Weighted clusters for the spin-1/2 Heisenberg model on a bond-depleted triangular lattice, J = (1, 0.8)

Spins 1/2 sit on an infinite triangular lattice with 1/2 of its bonds removed. Its 2D cell has four sites (A1, A2, B1, B2), and B2(0,1) is B2 shifted by (0,1) cells. Each cell's six bonds form two symmetry classes:
class 1, J₁ = 1: A1–B1, A1–B2, A2–B1, A2–B2(0,1) (making chains)
class 2, J₂ = 0.8: A1–A2(−1,0), A1–A2(−1,−1) (making chains)
H = Σ J Sᵢ·Sⱼ counts each bond once, with ħ = 1. Bound the ground-state energy per site, e.

Bounds are rounded outwards (lower ones down, upper ones up). Unless stated otherwise, gaps and percentages come from the printed numbers.

Let c₁, c₂ be the means of ⟨S·S⟩ over each class. Then e = c₁ + 0.4 c₂. Adding angular momenta shows 2c₁ ≥ −1 on a two-arm star (A1, B1, B2) and 2c₁ + c₂ ≥ −5/4 on a three-arm star (A1, B1, B2, A2(−1,0)). Multiplying by 0.1 and 0.4 and summing gives e ≥ −0.6000.

Any state bounds e from above. These repeat a unit along the given cell vectors, perhaps with commuting or disjoint gates on top, so that interval arithmetic can evaluate them on the infinite lattice.
optimized unit | repeated by | e ≤
eight unentangled spins | (2,0) (0,1) | −0.35 + 10⁻⁶
eight spins with 12 commuting gates exp(−iθSᶻSᶻ), one a bond, in local axes | (2,0) (0,1) | −0.4819
one 16-site cluster | (2,0) (0,2) | −0.4695
one 16-site cluster joined by two 4-site and one 3-site gate | (2,1) (0,2) | −0.4973

For Anderson's cluster bound, spread one cell's total couplings, 4 for c₁ and 1.6 for c₂, over the matching terms in a cluster, to make an operator W. Averaged over its symmetry copies, ⟨W⟩ = 4e in the ground state, so e ≥ λ/4 for its lowest eigenvalue λ. The weights can be tuned, and other terms added with weights that cancel over equivalent places, since neither changes that average. These are five of 46 clusters tried with tuned weights, each the best trade-off of bound and simplicity in its size range, except V, picked as a weaker contrast:
I, A1 with its four neighbours: A1, B1, B2, A2(−1,0), A2(−1,−1)
II, a class-1 bond with its four neighbours and two further sites: A1, B1, B2, A2(−1,0), A2(−1,−1), A2, A1(1,0), B2(0,1)
III, B1 with its two neighbours and eight further sites: B1, A1, A2, A1(1,0), A2(−1,0), B2, B2(0,1), A1(1,1), A2(−1,−1), A1(0,1), A2(0,−1)
IV, B1 with its two neighbours and ten further sites: B1, A1, A2, A1(1,0), A2(−1,0), B2, B2(0,1), A1(1,1), A2(−1,−1), A1(0,1), A2(0,−1), B2(1,0), B2(−1,1)
V, a hexagon with four of its eight neighbours and three further sites: A1, B1, A2, A1(1,0), A2(0,−1), B2, A2(−1,0), A2(−1,−1), B1(−1,0), B2(−1,0), A1(−1,0), B1(1,0), B2(1,0)

The table has certified lower bounds on e, with the number of free weights in brackets. The gap is from a row's best bound to the best trial state's energy, relative to that energy's magnitude, 0.4973.
cluster | sites | bonds by class | equal weights | tuned weights | added pair terms | added four-site terms | gap | seconds
I | 5 | 2+2 | −0.5632 | none free | none free | none free | 13% | <0.1
II | 8 | 4+3 | −0.5553 | −0.5445 (5) | −0.5343 (15) | −0.5338 (83) | 7.3% | 0.5
III | 11 | 6+6 | −0.5703 | −0.5347 (4) | −0.5231 (13) | −0.5221 (112) | 5.0% | 16
IV | 13 | 8+6 | −0.6061 | −0.5343 (5) | −0.5231 (17) | not run | 5.2% | 3
V | 13 | 10+4 | −0.5769 | −0.5458 (5) | −0.5314 (21) | not run | 6.9% | 2
On III, tuned weights close 49% of the gap from −0.5703, added pair terms 16% and added four-site terms 1.4%. The 11 sites of III beat the 13 of V by 0.0093.

Number the sites of III from 1 to 11. Each row's terms share its weight evenly.
for | terms | equal weight | mean in a ground state of that W | tuned weight
c₁ | 1–2, 1–3 | 4/3 | −0.434 | 2.2
c₁ | 2–6, 3–7 | 4/3 | −0.335 | 1.6
c₁ | 6–11, 7–10 | 4/3 | −0.580 | 0.2
c₂ | 2–5, 3–4 | 8/15 | −0.290 | 0.8
c₂ | 2–9, 3–8 | 8/15 | −0.280 | 0.8
c₂ | 4–11, 5–10 | 8/15 | −0.333 | 0
Equal weights let c₁ be −0.580 on 6–11 but −0.335 on the equivalent 2–6. Tuning gives these two terms the weights 0.10 and 0.80, and both means become −0.424 in a mixture of the tuned W's lowest states. For total Sᶻ = 1/2, 3/2, 5/2, 7/2, 9/2, W's lowest levels are −2.1395, −2.1395, −2.0935, −2.0308, −0.6965, and no other sector goes below the least of them. With these rounded weights, interval Cholesky factorization proves W ≥ −2.1395, so e ≥ −0.5349. The table's −0.5347 comes from a separate certificate, with the weights tuned to seven decimals.

That optimum still tells apart operators that the lattice makes equivalent. Added terms equalize the sets (a), (b) and (c) in turn, each the best of up to four tried, using three of the nine further free weights.
set | added terms | mean just before its turn | weight
(a) | S·S on 2–10, 3–11 | 0.181 | −0.286
(a) | S·S on 4–8, 5–9 | 0.250 | 0.286
(b) | S·S on 1–10, 1–11 | −0.242 | −0.261
(b) | S·S on 2–7, 3–6 | −0.188 | 0.261
(c) | S·S on 2–4, 3–5 | −0.163 | 0.068
(c) | S·S on 8–10, 9–11 | −0.306 | −0.068
The six earlier weights are now 1.932, 1.705, 0.363, 0.757, 0.863, −0.02. With this rounding, W ≥ −2.1089, so e ≥ −0.5273, a gain of 0.0076. With unrounded weights, the three steps bring 60%, 26% and 14% of the gain. The table's −0.5231 comes from a separate certificate, with all 13 free weights tuned to seven decimals.

The best lower bound is the table's entry for III with added four-site terms, whose certificate isn't printed. So −0.5221 ≤ e ≤ −0.4973, which is 0.1473 to 0.1721 below the unentangled state's −0.35. Quantum Monte Carlo on 896 sites at temperature 1/40 gives an uncertified −0.5030 ± 0.0001, 77% of the way from the lower bound to the upper.
uncertified mean | optimum of cluster III | best trial state | difference × coefficient in e
c₁ | −0.4203 | −0.4012 | 0.0191
c₂ | −0.2544 | −0.2404 | 0.0056
The last column adds up to 0.0247, which differs from cluster III's gap of 0.0248 owing to rounding.

Retuning cluster IV, without added terms, at other values of J₂ gives these bounds, beside its uncertified means:
J₂ | e ≥ | c₁ | c₂
0.2 | −0.4679 | −0.45 | −0.16
0.4 | −0.4859 | −0.45 | −0.20
0.6 | −0.5083 | −0.44 | −0.24
1 | −0.5632 | −0.41 | −0.30
1.2 | −0.5944 | −0.40 | −0.32
1.6 | −0.6628 | −0.38 | −0.36
Used as a trial state at another J₂, the original ground state has energy e + (0.5 c₂)(J₂ − 0.8), which can't be below that row's bound. Since e ≤ −0.4973, J₂ = 1.6 gives c₂ ≥ (−0.6628 + 0.4973)/0.4 ≥ −0.414 and J₂ = 0.2 gives c₂ ≤ (−0.4679 + 0.4973)/(−0.3) ≤ −0.098.